Order of two Bloch levels at Γ in a rectangular lattice with plane group p2mg

A particle in the infinite continuum has H = −∇² + V, with

V = −0.1 C₁ + 0.1 C₂
C₁ = cos y
C₂ = sin x sin y

The coordinates are the phases bᵢ·r of the cell's reciprocal basis, so ∇² = ∂x² + 0.5∂y², with energies in units of ħ²b₁²/2m. Reciprocal vectors G = (h, j) have integer entries, and |G|² = h² + 0.5j².

At Bloch vector k = (0, 0), sector A is even under (x, y) → (−x + π, y) and (x + π, −y). Sector B is even under (−x + π, y), and odd under (x + π, −y). Bound their lowest levels, E_A and E_B, and Δ = E_B − E_A.

Bounds and percentage ranges are rounded outwards (lower limits down, upper ones up). Percentages and bounds on Δ come from the printed numbers.

Term by term V ≥ −(0.1×1 + 0.1×1) = −0.2, and subdividing the cell proves V ≥ v = −0.142.

Sector A has symmetrized waves of kinetic energy 0, 0.5, 1.5, …, of which five are needed.

function | kinetic energy t | mean square
f₁ = 1 | 0 | 1
f₂ = cos y | 0.5 | 1/2
f₃ = sin x sin y | 1.5 | 1/4
f₄ = cos 2y | 2 | 1/2
f₅ = sin x sin 2y | 3 | 1/4

C₁f₁ = f₂
C₂f₁ = f₃
Vf₁ = −0.1 f₂ + 0.1 f₃
C₁f₂ = (1/2) f₁ + (1/2) f₄
C₂f₂ = (1/2) f₅
Vf₂ = −0.05 f₁ − 0.05 f₄ + 0.05 f₅

So f₁ has energy θ = 0, and squared couplings (after normalization) w₂ = 0.1²/2 = 0.005 and w₃ = 0.1²/4 = 0.0025. Orthogonal to f₁ and f₂, H ≥ t + v ≥ 1.5 − 0.142 = 1.358. So E = −0.0117 is a lower bound if the Schur complement of H − E on f₁ and f₂ is nonnegative. Each other function lowers that by at most the product of its couplings over t + v − E, which leaves [[a, b], [b, c]], with
a = 0.0117 − 0.0025/1.3697 ≥ 0.00987
c = 0.25585 − 0.00125/1.8697 − 0.000625/2.8697 ≥ 0.25496
b = −0.05
As a > 0 and ac ≥ b², E_A ≥ −0.0117. From above, f₁ + u f₂ has energy (−0.1 u + 0.25 u²)/(1 + 0.5 u²), and u = 0.2 gives E_A ≤ −0.0098.

Sector B starts at t = 0.5, 1, 1.5, …, of which six are needed.

function | t | mean square
g₁ = sin y | 0.5 | 1/2
g₂ = sin x | 1 | 1/2
g₃ = sin x cos y | 1.5 | 1/4
g₄ = sin 2y | 2 | 1/2
g₅ = sin x cos 2y | 3 | 1/4
g₆ = cos 2x sin y | 4.5 | 1/4

C₁g₁ = (1/2) g₄
C₂g₁ = (1/2) g₂ − (1/2) g₅
Vg₁ = 0.05 g₂ − 0.05 g₄ − 0.05 g₅
C₁g₂ = g₃
C₂g₂ = (1/2) g₁ − (1/2) g₆
Vg₂ = 0.05 g₁ − 0.1 g₃ − 0.05 g₆

Here θ = 0.5, and w₂ = 0.05² = 0.0025, w₄ = 0.05² = 0.0025 and w₅ = 0.05²/2 = 0.00125. Keeping g₁ and g₂, with E = 0.4926 below 1.5 − 0.142:
a = 0.0074 − 0.0025/1.3654 − 0.00125/2.3654 ≥ 0.00504
c = 0.5074 − 0.005/0.8654 − 0.00125/3.8654 ≥ 0.50129
b = 0.05
As a > 0 and ac ≥ b², E_B ≥ 0.4926. From above, g₁ + u g₂ has energy (0.5 + 0.1 u + u²)/(1 + u²), and u = −0.099 gives E_B ≤ 0.4951.

So far 0.5024 ≤ Δ ≤ 0.5068, which already puts A lower. Now let P project on a sector's n functions of least kinetic energy, listed above or not. Ritz's upper bound ignores the rest. Schur's lower bound keeps the couplings to them, but lowers V to −0.142 among them. Aronszajn's lowers W = V + 0.142 ≥ 0 to WP(PWP)⁻¹PW, and also bounds the second level, which Temple's inequality needs.

sector | n | Ritz (upper) | Schur | Aronszajn | Temple | (upper − best lower)/splitting | time
A | 1 | 0.000 | −0.016 | −0.014 | −0.019 | 2.8% | 4 ms
A | 3 | −0.011430 | −0.011464 | −0.011463 | −0.011578 | 0.0065% | 4 ms
A | 8 | −0.01146099 | −0.01146112 | −0.01146112 | −0.01146238 | 2.6×10⁻⁵% | 4 ms
B | 1 | 0.5000 | 0.4908 | 0.4913 | 0.4836 | 1.7% | 4 ms
B | 3 | 0.4951 | 0.4926 | 0.4927 | 0.4875 | 0.48% | 4 ms
B | 7 | 0.49285344 | 0.49285269 | 0.49285270 | 0.49284614 | 0.00015% | 4 ms

Hence 0.50431369 ≤ Δ ≤ 0.50431456, and A is lower. Among all the levels at this k (uncertified), E_A is band 1 and E_B is band 2.

First-order perturbation theory gives Δ = 0.5. Second order gives 0 − 0.005/0.5 − 0.0025/1.5 ≈ −0.0116667 for A, which is provably too low, by about 0.041% of |Δ|. For B it gives 0.5 − 0.0025/0.5 − 0.0025/1.5 − 0.00125/2.5 ≈ 0.4928333, which is provably too low, by 0.0038% to 0.0040% of |Δ|.

Against E_A ≈ −0.01146111 (from a more precise calculation), at n = 3 the Ritz value, −0.01143056, is 0.00003055 too high and the Schur bound, −0.01146304, is 0.00000193 too low. The omitted part of the state has mean kinetic energy 2.4 and mean potential −0.002 (uncertified), where the bound assumes −0.142. Giving every omitted function the least of their kinetic energies, 2, makes the Schur bound −0.01147153, which multiplies its error by 5.4. Using the floor −0.2 instead makes the Schur bound −0.01146391, which multiplies its error by 1.5.